An exciton in an anisotropic sheet

The reduced masses along x and y are 1 and 20. In effective atomic units H = ½p_x² + 0.025p_y² − 1/r. Enclose E, the third level with odd parity under x → −x and even parity under y → −y, in the 2D continuum.

Bounds are rounded outwards (lower ones down, upper ones up). Gaps and percentages come from the printed numbers.

Lowering every inverse mass to 0.05 leaves a Coulomb level with n = 7/2, so E ≥ −1/(2·0.05·3.5²) ≥ −0.8164.

To prove E ≥ ε, show that H − ε has at most two negative eigenvalues. For a share t of the kinetic energy, write H − ε = [t(p² + λ²)/2 − 1/r] + W. The bracket is diagonal in the Sturmians, which are Coulomb functions with the common exponent λ and ⟨1/r⟩ = 1. Its entries are tλn − 1, with n = radial nodes + |m| + ½, so only the first few are negative. W is a sum of squares ‖Xψ‖². Projecting each Xψ on a few Sturmians can only lower it, and leaves a finite matrix (Bazley–Fox).

Take t = 0.05, λ = 3.1 and ε = −0.2403, so that W = 0.475p_x² + 0.00005. Drop the last term, which is positive. Let c₁ to c₉ be ψ's coefficients on (n, abs(m)) = (3/2, 1), (5/2, 1), (7/2, 1), (7/2, 3), (9/2, 1), (9/2, 3), (11/2, 1), (11/2, 3), (11/2, 5). The bracket is nonnegative on all others, and on these it gives
  −0.7675c₁² − 0.6125c₂² − 0.4575c₃² − 0.4575c₄² − 0.3025c₅² − 0.3025c₆² − 0.1475c₇² − 0.1475c₈² − 0.1475c₉².
Projected on n ≤ 9/2, the term in p_x² adds
  1.641(c₁ + (25√3/78)c₂ − (7√6/312)c₃ − 0.4966c₄ − (3√10/104)c₅ − (3√70/104)c₆ − (√15/78)c₇ − (√70/78)c₈)²
  + 2.124(c₂ + (9√2/20)c₃ + (√30/100)c₄ − (3√30/100)c₅ − 0.4347c₆ − (√5/25)c₇ − (√210/75)c₈)²
  + 2.485(c₃ + (√15/45)c₄ + (7√15/45)c₅ + (√105/135)c₆ − (2√10/45)c₇ − 0.3036c₈)²
  + 2.004(c₄ + (3√7/49)c₆ − (2√7/49)c₈ − (6√35/49)c₉)²
  + 2.577(c₅ + (√7/21)c₆ + (√6/3)c₇ + (2√7/21)c₈)²
  + 1.052(c₆ + (1/2)c₈ + (√5/10)c₉)²
  + 0.7363(c₇)²
  + 0.7363(c₈)²
  + 0.7363(c₉)².
The sum has the diagonal 0.874, 2.02, 2.89, 1.98, 3.25, 1.35, 2.38, 1.37, 1.69. Eliminating c₉ down to c₁ gives the pivots 1.69, 1.32, 2.03, 0.943, 1.34, 0.487, 0.517, −0.550, −0.057. With only two negative pivots, E ≥ −0.2403.

Now every square is projected on n ≤ N + 1 and abs(m) ≤ max abs(m) + 1. The upper bound is Rayleigh–Ritz's on n ≤ N, with its own λ, and both are checked in interval arithmetic.
N | max abs(m) | functions | λ | t | lower | upper | gap/binding | seconds, given λ
7/2 | 3 | 4 | 3.5 | 0.044 | −0.27 | −0.071 | 1.6 | 0.04
11/2 | 5 | 9 | 2.5 | 0.049 | −0.163 | −0.090 | 0.57 | 0.02
15/2 | 7 | 16 | 2 | 0.049 | −0.150 | −0.102 | 0.38 | 0.03
21/2 | 10 | 30 | 2 | 0.049 | −0.1368 | −0.1196 | 0.13 | 0.03
29/2 | 11 | 54 | 2 | 0.049 | −0.1314 | −0.1240 | 0.058 | 0.03
41/2 | 13 | 98 | 2.5 | 0.041 | −0.1291 | −0.1260 | 0.024 | 0.05
57/2 | 16 | 168 | 2 | 0.049 | −0.12816 | −0.12695 | 0.0095 | 0.07
81/2 | 20 | 310 | 2 | 0.049 | −0.127724 | −0.12751 | 0.0017 | 0.3
113/2 | 25 | 572 | 2.5 | 0.04 | −0.127646 | −0.127632 | 1.1e-4 | 0.6
λ and t are only roughly tuned in each row, so a row can do worse than an earlier bound. The binding energy obeys 0.127632 ≤ −E ≤ 0.127646, and relative gaps use its lower end. The earlier lower bounds fall short of the best upper one by 540% (heaviest mass) and 88% (the worked projection).

At N = 81/2 and ε = −0.127724, W = 0.4755p_x² + 0.0005p_y² + 0.029724. Without the term in p_x², the bound is −0.83; without p_y², the bound is −0.1287.

Keeping only the lowest angular momenta, at N = 81/2 and the same λ, with t searched afresh:
max abs(m) | its weight in ψ at N = 113/2 (uncertified) | lower | upper
1 | 0.2453 | none found | −0.053
3 | 0.3655 | none found | −0.080
5 | 0.2306 | none found | −0.102
7 | 0.0964 | −0.145 | −0.114
9 | 0.0376 | −0.1356 | −0.1207

The best Ritz function's moments (uncertified) are ⟨1/r⟩ ≈ 0.255, ⟨x²⟩ ≈ 21.2, ⟨y²⟩ ≈ 8.72, ⟨p_x²⟩ ≈ 0.164 and ⟨p_y²⟩ ≈ 1.83.

Other levels, bounded the same way:
sector | level | lower | upper | level − E ≥ | ≤
even in x, even in y | 1 | −7.2339 | −7.2244 | −7.1063 | −7.0967
even in x, odd in y | 1 | −1.56671 | −1.56668 | −1.43908 | −1.43903
odd in x, odd in y | 1 | −0.23917 | −0.23916 | −0.11154 | −0.11151
odd in x, even in y | 1 | −0.37078 | −0.37077 | −0.24315 | −0.24312

Varying the mass along y:
mass along y | binding at least | at most
6 | 0.08305 | 0.08307
14 | 0.11209 | 0.11211
20 | 0.12763 | 0.12765
28 | 0.14352 | 0.14371